Casimir bounds for Mn₁₂ as a polyhedron of 2 triangles, 6 quadrilaterals and 2 pentagons

Sites 1, 2, 3, 4, 6, 9, 10, 12 are Mn⁴⁺ (s = 3/2); sites 5, 7, 8, 11 are Mn³⁺ (s = 2). H = Σ J Sᵢ·Sⱼ over 20 bonds (model values, cm⁻¹):
J = 40 on 3–7, 4–5, 5–6, 6–7, 8–9, 8–12, 10–11, 11–12
J = 20 on 1–2, 1–4, 1–10, 2–3, 2–9, 3–4, 6–12, 9–10
J = 12 on 5–7, 5–11, 7–8, 8–11
Bound E₀, the lowest of its 4.1×10⁷ energies, by splitting H into solvable pieces.

Bounds are rounded outwards (lower ones down, upper ones up). Gaps, the slack and its shares come from the printed numbers.

If H is a sum of pieces, E₀ is at least the sum of their lowest eigenvalues. S(A) sums the spins on the sites A, so S(A)² = Σ s(s+1) + 2Σ Sᵢ·Sⱼ. Two such spins of sizes a and b, coupled to c (written a ⊗ b → c), have S(A)·S(B) = [c(c+1) − a(a+1) − b(b+1)]/2. Images are under the 4 symmetries generated by (1 2)(3 4)(5 7)(8 11)(9 10) and (3 9)(4 10)(5 11)(6 12)(7 8).

Minimizing each bond, E₀ ≥ −8×20×(3/2)×(3/2 + 1) − 8×40×(3/2)×(2 + 1) − 4×12×2×(2 + 1) = −2328. That would need S₅·S(4,6,7,11) = −2×4.5 − 2×6 = −21, below its minimum −16.

A star is a site with some of its neighbours. A linear program shares the couplings among stars:
  6 S₅·S(4,6,7,11) ≥ −6×2×(7 + 1) = −96; likewise S₇·S(3,5,6,8), S₈·S(7,9,11,12) and S₁₁·S(5,8,10,12)
  10 S₁·S(2,4,10) ≥ −10×(3/2)×(9/2 + 1) = −82.5; likewise S₂·S(1,3,9)
  10 S₃·S(2,4,7) ≥ −10×(3/2)×(5 + 1) = −90; likewise S₄·S(1,3,5), S₉·S(2,8,10) and S₁₀·S(1,9,11)
  10 S₆·S(5,7,12) ≥ −10×(3/2)×(11/2 + 1) = −97.5; likewise S₁₂·S(6,8,11)
  24 S₅·S(4,6) ≥ −24×2×(3 + 1) = −192; likewise S₇·S(3,6), S₈·S(9,12) and S₁₁·S(10,12)
Pairs in several pieces get their full J: 2×10 = 20 on 1–2, 1–4, 3–4, 6–12; 24 + 10 + 6 = 40 on 3–7, 5–6; 2×6 = 12 on 5–7, 5–11 (and pairs equivalent by symmetry). So E₀ ≥ −4×96 − 2×82.5 − 4×90 − 2×97.5 − 4×192 = −1872. No weights do better: ⟨Sᵢ·Sⱼ⟩ = −3.75 on 1–2; −2.25 on 1–4, 1–10, 2–3, 2–9, 3–4, 9–10; −4.5 on 3–7, 4–5, 8–9, 10–11; −3.5 on 5–6, 6–7, 8–12, 11–12; −4 on 5–7, 5–11, 7–8, 8–11; −2.75 on 6–12 obeys all such inequalities at this energy. But it makes S(5,6,7)² = 15.75 + 2×(−2×3.5 − 4) = −6.25, below its minimum 0.75.

Adding triangles:
  10 S₁·S(2,4,10) ≥ −10×(3/2)×(9/2 + 1) = −82.5; likewise S₂·S(1,3,9)
  10 S₃·S(2,4,7) ≥ −10×(3/2)×(5 + 1) = −90; likewise S₄·S(1,3,5), S₉·S(2,8,10) and S₁₀·S(1,9,11)
  6 S₅·S(4,6,11) ≥ −6×2×(5 + 1) = −72; likewise S₇·S(3,6,8), S₈·S(7,9,12) and S₁₁·S(5,10,12)
  10 S₆·S(5,7,12) ≥ −10×(3/2)×(11/2 + 1) = −97.5; likewise S₁₂·S(6,8,11)
  12 S₅·S(4,6) ≥ −12×2×(3 + 1) = −96; likewise S₇·S(3,6), S₈·S(9,12) and S₁₁·S(10,12)
  6 S(5,6,7)² ≥ 6×(1/2)×(3/2) = 4.5; likewise S(8,11,12)²
  12 S₃·S₇ ≥ −12×(3/2)×(2 + 1) = −54; likewise S₄·S₅, S₈·S₉ and S₁₀·S₁₁
Pairs in several pieces get their full J: 2×10 = 20 on 1–2, 1–4, 3–4, 6–12; 2×12 + 10 + 6 = 40 on 3–7, 5–6; 2×6 = 12 on 5–11 (and pairs equivalent by symmetry). Subtract the squares' s(s+1) terms, 12×3.75 + 24×6 = 189. So E₀ ≥ −2×82.5 − 4×90 − 4×72 − 2×97.5 − 4×96 + 2×4.5 − 4×54 − 189 = −1788. Bicliques such as S(1,3)·S(2,4) gain nothing.

Any state's mean energy bounds E₀ from above. A collinear state with 2, 3, 4, 6, 8, 11 down frustrates 1–10, 2–3, 3–4, 5–7, 8–11, 9–10 and gives −8×120 − 2×48 − 4×45 + 4×45 + 2×48 = −960. In a coupled state Sᵢ acts as gᵢS(A) (projection theorem), with g = 1 at first. Joining A to B adds the energy K times the product S(A)·S(B), where K = Σ J gᵢgⱼ over the bonds between them:
  S₄ with S₅, 3/2 ⊗ 2 → 1/2: product (0.75 − 3.75 − 6)/2 = −4.5, K = 40, energy −180; g scales by (3.75 − 4.5)/0.75 = −1 and 2.
  S₈ with S₉, 2 ⊗ 3/2 → 1/2: product (0.75 − 6 − 3.75)/2 = −4.5, K = 40, energy −180; g scales by (6 − 4.5)/0.75 = 2 and −1.
  S(4,5) with S₆, 1/2 ⊗ 3/2 → 1: product (2 − 0.75 − 3.75)/2 = −1.25, K = 40×2 = 80, energy −100; g scales by (0.75 − 1.25)/2 = −1/4 and 5/4.
  S(8,9) with S₁₂, 1/2 ⊗ 3/2 → 1: product (2 − 0.75 − 3.75)/2 = −1.25, K = 40×2 = 80, energy −100; g scales by (0.75 − 1.25)/2 = −1/4 and 5/4.
  S(8,9,12) with S₁₀, 1 ⊗ 3/2 → 5/2: product (8.75 − 2 − 3.75)/2 = 1.5, K = 20×(1/4) = 5, energy 7.5; g scales by (2 + 1.5)/8.75 = 2/5 and 3/5.
  S(8,9,10,12) with S₁₁, 5/2 ⊗ 2 → 1/2: product (0.75 − 8.75 − 6)/2 = −7, K = 12×(−1/5) + 40×(3/5) + 40×(1/2) = 41.6, energy −291.2; g scales by (8.75 − 7)/0.75 = 7/3 and −4/3.
  S₃ with S(4,5,6), 3/2 ⊗ 1 → 5/2: product (8.75 − 3.75 − 2)/2 = 1.5, K = 20×(1/4) = 5, energy 7.5; g scales by (3.75 + 1.5)/8.75 = 3/5 and 2/5.
  S₂ with S(8…12), 3/2 ⊗ 1/2 → 2: product (6 − 3.75 − 0.75)/2 = 0.75, K = 20×(7/30) = 14/3, energy 3.5; g scales by (3.75 + 0.75)/6 = 3/4 and 1/4.
  S₁ with S(2,8…12), 3/2 ⊗ 2 → 1/2: product (0.75 − 3.75 − 6)/2 = −4.5, K = 20×(3/4) + 20×(7/20) = 22, energy −99; g scales by (3.75 − 4.5)/0.75 = −1 and 2.
  S(3,4,5,6) with S₇, 5/2 ⊗ 2 → 1/2: product (0.75 − 8.75 − 6)/2 = −7, K = 40×(3/5) + 12×(−1/5) + 40×(1/2) = 41.6, energy −291.2; g scales by (8.75 − 7)/0.75 = 7/3 and −4/3.
  S(1,2,8…12) with S(3…7), 1/2 ⊗ 1/2 → 0: product (0 − 0.75 − 0.75)/2 = −0.75, K = 20×(−1)×(7/30) + 20×(7/5)×(3/2) + 12×(−4/3)×(−7/30) + 12×(−2/3)×(−7/15) + 20×(7/12)×(7/6) = 5257/90, energy −5257/120.
So E₀ ≤ −2×180 − 2×100 + 2×7.5 − 2×291.2 + 3.5 − 99 − 5257/120 = −30401/24, with S = 0.

method | certified E₀ | relative gap to −1410.1
20 bonds | ≥ −2328.0 | 65%
+ 76 stars | ≥ −1872.0 | 33%
+ 2 triangles | ≥ −1788.0 | 27%
+ 7 bicliques | ≥ −1788.0 | 27%
+ mixtures of S(A)², S(B)², S(A)·S(B) on pairs, ≤ 6 connected sites, stars or bicliques (0.3 s) | ≥ −1569.0 | 11%
SDP, ⟨O†O⟩ ≥ 0 for O linear in the spins (21 moments, <0.1 s) | ≥ −1800.0 | 28%
SDP, O quadratic (612 moments, 0.5 s) | ≥ −1442.0 | 2.3%
collinear | ≤ −960.0 | 32%
coupled | ≤ −1266.7 | 10%
matrix-product state (80 multiplets kept, S = 0, 1 s) | ≤ −1410.1 | 0

Uncertified ⟨Sᵢ·Sⱼ⟩, averaged over images, in the matrix-product state (coupled state in brackets): −2.87 (−3.38) on 1–2, −2.03 (−0.70) on 1–4, −1.21 (0.38) on 3–4, −3.64 (−4.35) on 3–7, −3.07 (−3.00) on 5–6, 1.27 (1.40) on 5–7, −2.39 (−0.23) on 5–11, −2.10 (−0.51) on 6–12. The last split's slack, −1410.1 + 1788 = 377.9, divides among its pieces by how far their means in that state (from unrounded correlations) exceed their minima:
piece | mean | minimum | share with images
10 S₃·S(2,4,7) | −68.8 | −90 | 22%
6 S₅·S(4,6,11) | −54.6 | −72 | 18%
6 S(5,6,7)² | 36 | 4.5 | 17%
12 S₅·S(4,6) | −80.5 | −96 | 16%
12 S₃·S₇ | −43.7 | −54 | 11%
10 S₆·S(5,7,12) | −82 | −97.5 | 8%
10 S₁·S(2,4,10) | −69 | −82.5 | 7%
Rounding makes the shares total 99%.